Bound states of a tree with 13 attractive vertices and three leads

The wires are AB, AD, BC, CE, EF, EG, GH, GI, HJ, IL, JK, LM of length 1. Half-infinite leads start at B, E and K. A continuous ψ has the energy ∫ψ′² + Σαψ(vertex)², with α = −3/2 at D, E, F and K; α = −1 at A, B, H and L; α = −1/2 at C, G, I, J and M. Count the levels λ = −κ² below the continuum, and bound them.

Bounds on λ and κ are rounded outwards (lower ones down, upper ones up), and for the supersolution κ coth κℓ is rounded down and κ/sinh κℓ up. Percentages and factors come from the printed bounds, and are rounded up.

For given vertex values, named after the vertices, the least energy is approached with ψ linear on the wires and nearly constant on the leads:

A² + B² + 3C²/2 − D²/2 + 3E²/2 − F²/2 + 5G²/2 + H² + 3I²/2 + 3J²/2 − K²/2 + L² + M²/2 − 2AB − 2AD − 2BC − 2CE − 2EF − 2EG − 2GH − 2GI − 2HJ − 2IL − 2JK − 2LM
= −(1/2)(D + 2A)² + 3(A − B/3)² + (2/3)(B − 3C/2)² − (1/2)(F + 2E)² − (1/2)(K + 2J)² + (7/2)(J − 2H/7)² + (5/7)(H − 7G/5)² + (1/2)(M − 2L)² − (L + I)² + (5/2)(I − 2G/5)² + (7/10)(G − 10E/7)² + (29/14)(E − 14C/29)² − (14/29)C².

With five negative squares, there are exactly five negative levels.

Cutting every wire at its midpoint lowers all levels, and forcing ψ = 0 at a vertex's neighbours raises the lowest. Either way, each attractive vertex is left at the centre of a star, whose κ solves one equation.

vertex | cut star | pinned star
A, H, L | κ[2 tanh(κ/2)] = 1, κ ≤ 1.044 | unbound: Σ1/ℓ = 2 ≥ 1
B | κ[1 + 2 tanh(κ/2)] = 1, κ ≤ 0.624 | unbound: Σ1/ℓ = 2 ≥ 1
C, I, J | κ[2 tanh(κ/2)] = 1/2, κ ≤ 0.723 | unbound: Σ1/ℓ = 2 ≥ 1/2
D, F | κ[tanh(κ/2)] = 3/2, κ ≤ 1.981 | κ[coth(κ)] = 3/2, κ ≥ 1.28
E | κ[1 + 3 tanh(κ/2)] = 3/2, κ ≤ 0.732 | unbound: Σ1/ℓ = 3 ≥ 3/2
G | κ[3 tanh(κ/2)] = 1/2, κ ≤ 0.586 | unbound: Σ1/ℓ = 3 ≥ 1/2
K | κ[1 + tanh(κ/2)] = 3/2, κ ≤ 1.021 | κ[1 + coth(κ)] = 3/2, κ ≥ 0.437
M | κ[tanh(κ/2)] = 1/2, κ ≤ 1.044 | unbound: Σ1/ℓ = 1 ≥ 1/2

So −3.93 ≤ λ₁ ≤ −1.63.

For given vertex values, the least energy plus κ²∫ψ² is a quadratic form. Its matrix Q has the diagonal α + κ×(leads) + Σκ coth κℓ and the off-diagonals −κ/sinh κℓ. At κ = 1.57, (κ coth κℓ, κ/sinh κℓ) is (1.712, 0.683) for ℓ = 1. Rounded down and applied to (15, 3, 1, 50, 1, 4, 1, 1, 1, 1, 1, 1, 1), Q gives

A: 2.424×15 − 0.683×(3 + 50) = 0.161
B: 3.994×3 − 0.683×(15 + 1) = 1.054
C: 2.924×1 − 0.683×(3 + 1) = 0.192
D: 0.212×50 − 0.683×15 = 0.355
E: 5.206×1 − 0.683×(1 + 4 + 1) = 1.108
F: 0.212×4 − 0.683×1 = 0.165
G: 4.636×1 − 0.683×(1 + 1 + 1) = 2.587
H: 2.424×1 − 0.683×(1 + 1) = 1.058
I: 2.924×1 − 0.683×(1 + 1) = 1.558
J: 2.924×1 − 0.683×(1 + 1) = 1.558
K: 1.782×1 − 0.683×1 = 1.099
L: 2.424×1 − 0.683×(1 + 1) = 1.058
M: 1.212×1 − 0.683×1 = 0.529

Such a positive vector with no negative row (a supersolution) makes Q positive semidefinite, so λ₁ ≥ −2.4649. In general Q has one negative pivot for each level below −κ². Take the pivots from A to M.

At κ = 1.562 they are 2.41, 3.78, 2.79, 0.00048, 4.85, 0.109, 4.43, 2.31, 2.80, 2.71, 1.59, 2.24, 0.996, and at 1.561 the negative one is D's −0.00065, so −2.4399 ≤ λ₁ ≤ −2.4367.
At κ = 1.447 they are 2.23, 3.45, 2.58, −0.133, 4.60, 0.0036, 0.656, 1.44, 1.50, 2.27, 1.33, 1.87, 0.839, and at 1.446 the negative ones are D's −0.13 and G's −0.65, so −2.0939 ≤ λ₂ ≤ −2.0909.
At κ = 0.897 they are 1.51, 1.90, 1.60, −0.927, 2.70, −0.530, 3.13, 1.26, 1.72, 1.38, 0.095, 1.02, 0.0024, and at 0.896 the negative ones are D's −0.93, F's −0.53 and M's −0.00090, so −0.8047 ≤ λ₃ ≤ −0.8028.
At κ = 0.848 they are 1.46, 1.76, 1.51, −1.03, 2.54, −0.583, 3.04, 1.20, 1.64, 1.27, −0.044, 1.09, 0.0025, and at 0.847 the negative ones are D's −1.0, F's −0.58, K's −0.047 and M's −0.0040, so −0.7192 ≤ λ₄ ≤ −0.7174.
At κ = 0.172 they are 1.02, 0.221, −2.97, 0.727, −0.931, 0.574, 1.62, 0.409, −0.0046, 485, −0.320, 2.00, 0.016, and at 0.171 the negative ones are C's −3.0, E's −0.95, I's −0.041, K's −0.34 and M's −0.0089, so −0.02959 ≤ λ₅ ≤ −0.02924.

Against those upper bounds, κ² of the deepest cut stars overstates the binding energies by at most 62%, 88%, 36%, 52% and a factor of 38, and the supersolution, with κ set just above the numerical ground state's, overstates the first by at most 1.2%.

With R the inverse of the zero-energy form's matrix, changing one α by −1/Rᵥᵥ makes that form singular, and a level passes through zero.

vertex | α | Rᵥᵥ | the count becomes
A | −1 | −1/56 | 4 for α ≥ 55
B | −1 | −177/56 | 4 for α ≥ −121/177 ≈ −0.684
C | −1/2 | −29/14 | 4 for α ≥ −1/58 ≈ −0.0172
D | −3/2 | −29/14 | 4 for α ≥ −59/58 ≈ −1.02
E | −3/2 | 0 | 5 for every α
F | −3/2 | −2 | 4 for α ≥ −1
G | −1/2 | 10/7 | 6 for α < −6/5
H | −1 | 21/5 | 6 for α < −26/21 ≈ −1.24
I | −1/2 | 22/35 | 6 for α < −23/11 ≈ −2.09
J | −1/2 | 22/35 | 6 for α < −23/11 ≈ −2.09
K | −3/2 | 18/35 | 6 for α < −31/9 ≈ −3.44
L | −1 | −13/35 | 4 for α ≥ 22/13 ≈ 1.69
M | −1/2 | 18/35 | 6 for α < −22/9 ≈ −2.44